Completing the square for a hindered plane rotor

(a) A plane rotor has H = −d²/dθ² + V with V = cos θ − (1/4) cos 3θ, on 2π-periodic functions and in units of its rotational constant. E₀ is its lowest energy. Bound E₀ from below by factorizing H, and from above by a trial state.
(b) As in (a), with V = 2 cos θ − (1/4) cos 3θ.
(c) As in (a), with V = 4 cos θ − (1/4) cos 3θ.

Bounds are rounded outwards (lower ones down, upper ones up). Gaps, and the percentages by which bounds miss, come from the rounded numbers as printed.

(a) The ground state has no node, so work among states even in θ. With c = cos θ ∈ [−1, 1], V = 7c/4 − c³.

For real W(θ), integrating ‖ψ′ + Wψ‖² by parts gives H = A†A + U, with A = d/dθ + W and U = V + W′ − W². As A†A ≥ 0, E₀ ≥ inf U, and a number lies under U if the difference can be written with no negative term.

With W = a sin θ, U = −c³ + a²c² + (a + 7/4)c − a², and inf U is largest near a = −0.455. For W = −(1/2) sin θ,
  W′ = −c/2 and W² = 1/4 − c²/4
  U = −c³ + c²/4 + 5c/4 − 1/4
  U + 7/10 = −c³ + c²/4 + 5c/4 + 9/20 = (c + 11/20)²(351/320 − c) + (81/320)(c + 41/60)² ≥ 0
so E₀ ≥ −7/10 = −0.7.

With W = (bc + a) sin θ, U = b²c⁴ + (2ab − 1)c³ + (a² − b² + 2b)c² + (−2ab + a + 7/4)c − a² − b, and inf U is largest near a = −0.793 and b = −0.408. For W = (−2c/5 − 23/30) sin θ,
  W′ = −4c²/5 − 23c/30 + 2/5 and W² = −4c⁴/25 − 46c³/75 − 77c²/180 + 46c/75 + 529/900
  U = 4c⁴/25 − 29c³/75 − 67c²/180 + 37c/100 − 169/900
  U + 7/15 = (c + 3/4)²[(1 − c)(7/15 − 4c/25) + 1/90] + (7c/1200 + 73/7200) ≥ 0
so E₀ ≥ −7/15 > −0.4667.

Upper bound. The mean energy of any trial state is at least E₀. Take ψ = 1 − 2c/3, so that ψ′ = (2/3) sin θ. Averaging over the normalized measure, ⟨cⁿ⁺²⟩/⟨cⁿ⟩ = (n + 1)/(n + 2) and odd moments vanish, so ⟨c²⟩ = 1/2 and ⟨c⁴⟩ = 3/8. Then
  norm = ⟨4c²/9 − 4c/3 + 1⟩ = 2/9 + 1 = 11/9
  kinetic = ⟨−4c²/9 + 4/9⟩ = −2/9 + 4/9 = 2/9
  potential = ⟨−4c⁵/9 + 4c⁴/3 − 2c³/9 − 7c²/3 + 7c/4⟩ = 1/2 − 7/6 = −2/3
and E₀ ≤ (2/9 − 2/3)/(11/9) = −4/11 < −0.3636.

A more flexible state does better. Take ψ = 1 − 5c/6 + c²/6, so that ψ′ = (5/6 − c/3) sin θ. With ⟨c⁶⟩ = 5/16 as well,
  norm = ⟨c⁴/36 − 5c³/18 + 37c²/36 − 5c/3 + 1⟩ = 1/96 + 37/72 + 1 = 439/288
  kinetic = ⟨−c⁴/9 + 5c³/9 − 7c²/12 − 5c/9 + 25/36⟩ = −1/24 − 7/24 + 25/36 = 13/36
  potential = ⟨−c⁷/36 + 5c⁶/18 − 47c⁵/48 + 85c⁴/72 + 115c³/144 − 35c²/12 + 7c/4⟩ = 25/288 + 85/192 − 35/24 = −535/576
and E₀ ≤ (13/36 − 535/576)/(439/288) = −327/878 < −0.3724.

So −0.4667 ≤ E₀ ≤ −0.3724, a gap of 18% of the zero-point energy (0.516). Numerically (uncertified) E₀ ≈ −0.37518. On the same scale the lower bounds −0.7000 and −0.4667 miss it by 63% and 18%, and the upper bounds −0.3636 and −0.3724 by 2.2% and 0.54%. In the numerical state, and for the last W, ⟨A†A⟩ makes up 3% of E₀ + 7/15 and ⟨U + 7/15⟩ the other 97%.

(b) With c = cos θ ∈ [−1, 1], V = 11c/4 − c³.

With W = a sin θ, U = −c³ + a²c² + (a + 11/4)c − a², and inf U is largest near a = −0.672. For W = −(1/2) sin θ,
  W′ = −c/2 and W² = 1/4 − c²/4
  U = −c³ + c²/4 + 9c/4 − 1/4
  U + 69/50 = −c³ + c²/4 + 9c/4 + 113/100 = (c + 4/5)²(99/80 − c) + (49/80)(c + 26/35)² ≥ 0
so E₀ ≥ −69/50 = −1.38.

Upper bound. Take ψ = 1 − c, so that ψ′ = sin θ. Averaging over the normalized measure, ⟨cⁿ⁺²⟩/⟨cⁿ⟩ = (n + 1)/(n + 2) and odd moments vanish, so ⟨c²⟩ = 1/2 and ⟨c⁴⟩ = 3/8. Then
  norm = ⟨c² − 2c + 1⟩ = 1/2 + 1 = 3/2
  kinetic = ⟨−c² + 1⟩ = −1/2 + 1 = 1/2
  potential = ⟨−c⁵ + 2c⁴ + 7c³/4 − 11c²/2 + 11c/4⟩ = 3/4 − 11/4 = −2
and E₀ ≤ (1/2 − 2)/(3/2) = −1.

A more flexible state does better. Take ψ = 1 − 5c/4 + c²/2, so that ψ′ = (5/4 − c) sin θ. With ⟨c⁶⟩ = 5/16 as well,
  norm = ⟨c⁴/4 − 5c³/4 + 41c²/16 − 5c/2 + 1⟩ = 3/32 + 41/32 + 1 = 19/8
  kinetic = ⟨−c⁴ + 5c³/2 − 9c²/16 − 5c/2 + 25/16⟩ = −3/8 − 9/32 + 25/16 = 29/32
  potential = ⟨−c⁷/4 + 5c⁶/4 − 15c⁵/8 − 15c⁴/16 + 387c³/64 − 55c²/8 + 11c/4⟩ = 25/64 − 45/128 − 55/16 = −435/128
and E₀ ≤ (29/32 − 435/128)/(19/8) = −319/304 < −1.0493.

So −1.3800 ≤ E₀ ≤ −1.0493, a gap of 47% of the zero-point energy (0.703). Numerically (uncertified) E₀ ≈ −1.05276. On the same scale the lower bound misses it by 47%, and the upper bounds −1.0000 and −1.0493 by 7.5% and 0.49%. In the numerical state, ⟨A†A⟩ makes up 36% of E₀ + 69/50 and ⟨U + 69/50⟩ the other 64%.

(c) With c = cos θ ∈ [−1, 1], V = 19c/4 − c³.

With W = a sin θ, U = −c³ + a²c² + (a + 19/4)c − a², and inf U is largest near a = −1.07. For W = −sin θ,
  W′ = −c and W² = 1 − c²
  U = −c³ + c² + 15c/4 − 1
  U + 77/27 = −c³ + c² + 15c/4 + 50/27 = (c + 5/6)²(8/3 − c) ≥ 0
so E₀ ≥ −77/27 > −2.8519.

Upper bound. Take ψ = 1 − c, so that ψ′ = sin θ. Averaging over the normalized measure, ⟨cⁿ⁺²⟩/⟨cⁿ⟩ = (n + 1)/(n + 2) and odd moments vanish, so ⟨c²⟩ = 1/2 and ⟨c⁴⟩ = 3/8. Then
  norm = ⟨c² − 2c + 1⟩ = 1/2 + 1 = 3/2
  kinetic = ⟨−c² + 1⟩ = −1/2 + 1 = 1/2
  potential = ⟨−c⁵ + 2c⁴ + 15c³/4 − 19c²/2 + 19c/4⟩ = 3/4 − 19/4 = −4
and E₀ ≤ (1/2 − 4)/(3/2) = −7/3 < −2.3333.

A more flexible state does better. Take ψ = 1 − 2c + 7c²/6, so that ψ′ = (2 − 7c/3) sin θ. With ⟨c⁶⟩ = 5/16 as well,
  norm = ⟨49c⁴/36 − 14c³/3 + 19c²/3 − 4c + 1⟩ = 49/96 + 19/6 + 1 = 449/96
  kinetic = ⟨−49c⁴/9 + 28c³/3 + 13c²/9 − 28c/3 + 4⟩ = −49/24 + 13/18 + 4 = 193/72
  potential = ⟨−49c⁷/36 + 14c⁶/3 + 19c⁵/144 − 109c⁴/6 + 349c³/12 − 19c² + 19c/4⟩ = 35/24 − 109/16 − 19/2 = −713/48
and E₀ ≤ (193/72 − 713/48)/(449/96) = −3506/1347 < −2.6028.

So −2.8519 ≤ E₀ ≤ −2.6028, a gap of 22% of the zero-point energy (1.14). Numerically (uncertified) E₀ ≈ −2.61004. On the same scale the lower bound misses it by 21%, and the upper bounds −2.3333 and −2.6028 by 24% and 0.64%. In the numerical state, ⟨A†A⟩ makes up 29% of E₀ + 77/27 and ⟨U + 77/27⟩ the other 71%.